Handy–Bessis bounds for the well x⁶ + 0.5x⁵ + 5x⁴ + 4x²

A particle on the whole line has H = p² + V, with V = x⁶ + 0.5x⁵ + 5x⁴ + 4x² and ħ = 2m = 1. Bound the lowest level, E₀.

Bounds, including derived ones, are rounded outwards (lower ones down, upper ones up). Widths come from the printed numbers.

The lowest state has no node, so μₜ = ∫xᵗψ dx are the moments of a positive measure. For a test function h, (H − E)h = R with
  R = −h″ + (x⁶ + 0.5x⁵ + 5x⁴ + 4x² − E)h.
At E = E₀, ∫Rψ dx = 0. Taking h = xᵗ gives
  μₜ₊₆ + 0.5μₜ₊₅ + 5μₜ₊₄ + 4μₜ₊₂ − Eμₜ − t(t − 1)μₜ₋₂ = 0
With μ₀ = 1, in terms of E, μ₁, μ₂, μ₃, μ₄ and μ₅,
  μ₆ = E − 4μ₂ − 5μ₄ − 0.5μ₅
  μ₇ = −0.5E + Eμ₁ + 2μ₂ − 4μ₃ + 2.5μ₄ − 4.75μ₅
  μ₈ = 2 − 4.75E − 0.5Eμ₁ + 19μ₂ + Eμ₂ + 2μ₃ + 19.75μ₄ + 4.875μ₅
  μ₉ = (−16 + 78E + 96μ₁ − 76Eμ₁ − 312μ₂ − 8Eμ₂ + 304μ₃ + 16Eμ₃ − 358μ₄ + 277μ₅)/16

Their Hankel matrix must be positive. For instance,
  μ₄μ₆ − μ₅² = Eμ₄ − 4μ₂μ₄ − 5μ₄² − 0.5μ₄μ₅ − μ₅² ≥ 0
Where that fails, some h has R > 0, which the integral above forbids at E₀. At E = 2,
  h = x⁴ − 3x² + 2.98
  h″ = 12x² − 6
  R = x¹⁰ + 0.5x⁹ + 2x⁸ − 1.5x⁷ − 8.02x⁶ + 1.49x⁵ + 0.9x⁴ + 5.92x² + 0.04
R is positive, with minimum 0.040 at x = 0. As h > 0 too, the local energy E + R/h exceeds E, and E₀ > 2 (Barta).
At E = 2.74,
  h = x⁶ − 5.3x⁴ − 0.1x³ + 10.8x² + 0.15x − 7.9
  h″ = 30x⁴ − 63.6x² − 0.6x + 21.6
  R = x¹² + 0.5x¹¹ − 0.3x¹⁰ − 2.75x⁹ − 11.75x⁸ + 5.05x⁷ + 22.235x⁶ − 3.6x⁵ − 11.778x⁴ + 0.874x³ + 2.408x² + 0.189x + 0.046
R is positive, with minimum 0.042 at x ≈ −0.0408. Here h changes sign at x ≈ −1.28 and 1.30. Kept only where h < 0, so that hR < 0, the test function is a trial state of energy below E, so E₀ < 2.74.
The table has the best bounds found as more moments are used, each with an exactly checked h. Diagonalization guides the search for E. The interval's width is relative to the first excitation energy, E₁ − E₀ ≈ 6.09.

moments up to | matrix size | E₀ | width | seconds
x⁶ | 4 | ≥ −0.1 | — | 0.02
x⁸ | 5 | ≥ −0.1 | — | 0.03
x¹⁰ | 6 | ≥ 2.0 | — | 0.03
x¹² | 7 | [2.0, 2.71] | 0.12 | 0.04
x¹⁴ | 8 | [2.57, 2.71] | 0.023 | 0.05
x¹⁶ | 9 | [2.598, 2.68] | 0.013 | 0.06
x²⁰ | 11 | [2.6221, 2.629] | 0.0011 | 0.09
x²⁴ | 13 | [2.6228, 2.62362] | 1.3×10⁻⁴ | 0.1
x²⁸ | 15 | [2.623369, 2.623414] | 7.4×10⁻⁶ | 0.2
x³² | 17 | [2.6233907, 2.623399] | 1.4×10⁻⁶ | 0.2
x⁴⁰ | 21 | [2.62339259, 2.62339267] | 1.3×10⁻⁸ | 0.5

Any positive factor may multiply both the measure and the test function, which changes the recursion. With moments up to x¹², and factors scaled to the diagonalized state's size:

factor | E₀ | width
exp(−0.6x²) | [2.55, 2.80] | 0.041
exp(−1.6x²) | [2.56, 2.647] | 0.014
exp(−4x²) | [−9.5, 3.3] | 2.1
exp(−0.7x⁴) | ≤ 4.5 | —
exp(−2x⁴) | ≤ 3.4 | —
exp(−4x⁴) | ≤ 3.8 | —

With the factor exp(−1.6x²),
  R = −h″ + 6.4xh′ + (x⁶ + 0.5x⁵ + 5x⁴ − 6.24x² + 3.2 − E)h
  μₜ₊₆ + 0.5μₜ₊₅ + 5μₜ₊₄ − 6.24μₜ₊₂ + [3.2(2t + 1) − E]μₜ − t(t − 1)μₜ₋₂ = 0
At E = 2.54,
  h = x⁶ − 10x⁴ + 17x² − 0.4x + 52
  h′ = 6x⁵ − 40x³ + 34x − 0.4
  h″ = 30x⁴ − 120x² + 34
  R = x¹² + 0.5x¹¹ − 5x¹⁰ − 5x⁹ − 39.24x⁸ + 8.1x⁷ + 238.26x⁶ + 24x⁵ − 138.68x⁴ + 2.496x³ + 24.34x² − 2.824x + 0.32
R is positive, with minimum 0.24 at x ≈ 0.0598. Also h > 0, so E₀ > 2.54.
At E = 2.68,
  h = x⁴ + 0.1x³ − 1.1x² + 0.07x − 3.9
  h′ = 4x³ + 0.3x² − 2.2x + 0.07
  h″ = 12x² + 0.6x − 2.2
  R = x¹⁰ + 0.6x⁹ + 3.95x⁸ + 0.02x⁷ − 15.605x⁶ − 2.224x⁵ + 13.484x⁴ + 1.5352x³ − 2.316x² − 0.1156x + 0.172
R is positive, with minimum 0.049 at x ≈ −0.358. Here h changes sign at x ≈ −1.65 and 1.57, so E₀ < 2.68.

moments up to | E₀ with this factor | width | seconds
x⁶ | ≥ 1.3 | — | 0.02
x⁸ | [2.34, 3.8] | 0.24 | 0.03
x¹⁰ | [2.34, 2.663] | 0.053 | 0.03
x¹² | [2.56, 2.647] | 0.014 | 0.05
x¹⁴ | [2.6218, 2.647] | 0.0041 | 0.05
x¹⁶ | [2.6219, 2.6262] | 7.1×10⁻⁴ | 0.07
x²⁰ | [2.62328, 2.62356] | 4.6×10⁻⁵ | 0.1
x²⁴ | [2.623372, 2.6233963] | 4.0×10⁻⁶ | 0.1
x²⁸ | [2.62339246, 2.6233944] | 3.2×10⁻⁷ | 0.2

Together, these bounds put E₀ in [2.62339259, 2.62339267].

Perturbation theory about the oscillator 10.24x², whose lowest state is exp(−1.6x²), multiplies that state by 1 + h₁ + h₂ + …, with
  h₁ = (−15000x + 271107x² − 16000x³ − 222000x⁴ − 15360x⁵ − 25600x⁶)/983040
Its partial sums, of the terms as rounded, compare with the best bounds on E₀ as follows.

order | energy term | sum | (sum − nearer bound)/(E₁ − E₀)
0 and 1 | ≈ 2.64843 | 2.64843 | 0.0041
2 | ≈ −0.03283 | 2.61560 | −0.0013
3 | ≈ 0.01967 | 2.63527 | 0.0020
4 | ≈ −0.03602 | 2.59925 | −0.0040
5 | ≈ 0.09006 | 2.68931 | 0.011
6 | ≈ −0.29927 | 2.39004 | −0.038

Let E* be the lowest level for V = x⁶ + 0.25x⁵ + 5x⁴ + 4x². With test functions exp(−1.6x²) h,
  R = −h″ + 6.4xh′ + (x⁶ + 0.25x⁵ + 5x⁴ − 6.24x² + 3.2 − E)h
  μₜ₊₆ + 0.25μₜ₊₅ + 5μₜ₊₄ − 6.24μₜ₊₂ + [3.2(2t + 1) − E]μₜ − t(t − 1)μₜ₋₂ = 0
  μ₆ = −3.2 + E + 6.24μ₂ − 5μ₄ − 0.25μ₅
  μ₇ = (320 − 100E − 3840μ₁ + 400Eμ₁ − 624μ₂ + 2496μ₃ + 500μ₄ − 1975μ₅)/400
  μ₈ = (28480 − 7900E + 3840μ₁ − 400Eμ₁ − 74896μ₂ + 1600Eμ₂ − 2496μ₃ + 49484μ₄ + 3975μ₅)/1600
At E = 2.2,
  h = x² + 3
  h′ = 2x
  h″ = 2
  R = x⁸ + 0.25x⁷ + 8x⁶ + 0.75x⁵ + 8.76x⁴ − 4.92x² + 1
R is positive, with minimum 0.41 at x ≈ −0.472. Also h > 0, so E* > 2.2.
At E = 2.68,
  h = x⁴ + 0.05x³ − 1.1x² + 0.04x − 3.9
  h′ = 4x³ + 0.15x² − 2.2x + 0.04
  h″ = 12x² + 0.3x − 2.2
  R = x¹⁰ + 0.3x⁹ + 3.9125x⁸ + 0.015x⁷ − 15.63x⁶ − 1.087x⁵ + 13.484x⁴ + 0.7364x³ − 2.316x² − 0.0232x + 0.172
R is positive, with minimum 0.045 at x ≈ −0.343. Here h changes sign at x ≈ −1.63 and 1.59, so E* < 2.68.
Moments up to x²⁸ put E* in [2.62415925, 2.6241611], and E* − E₀ in [0.00076658, 0.00076851].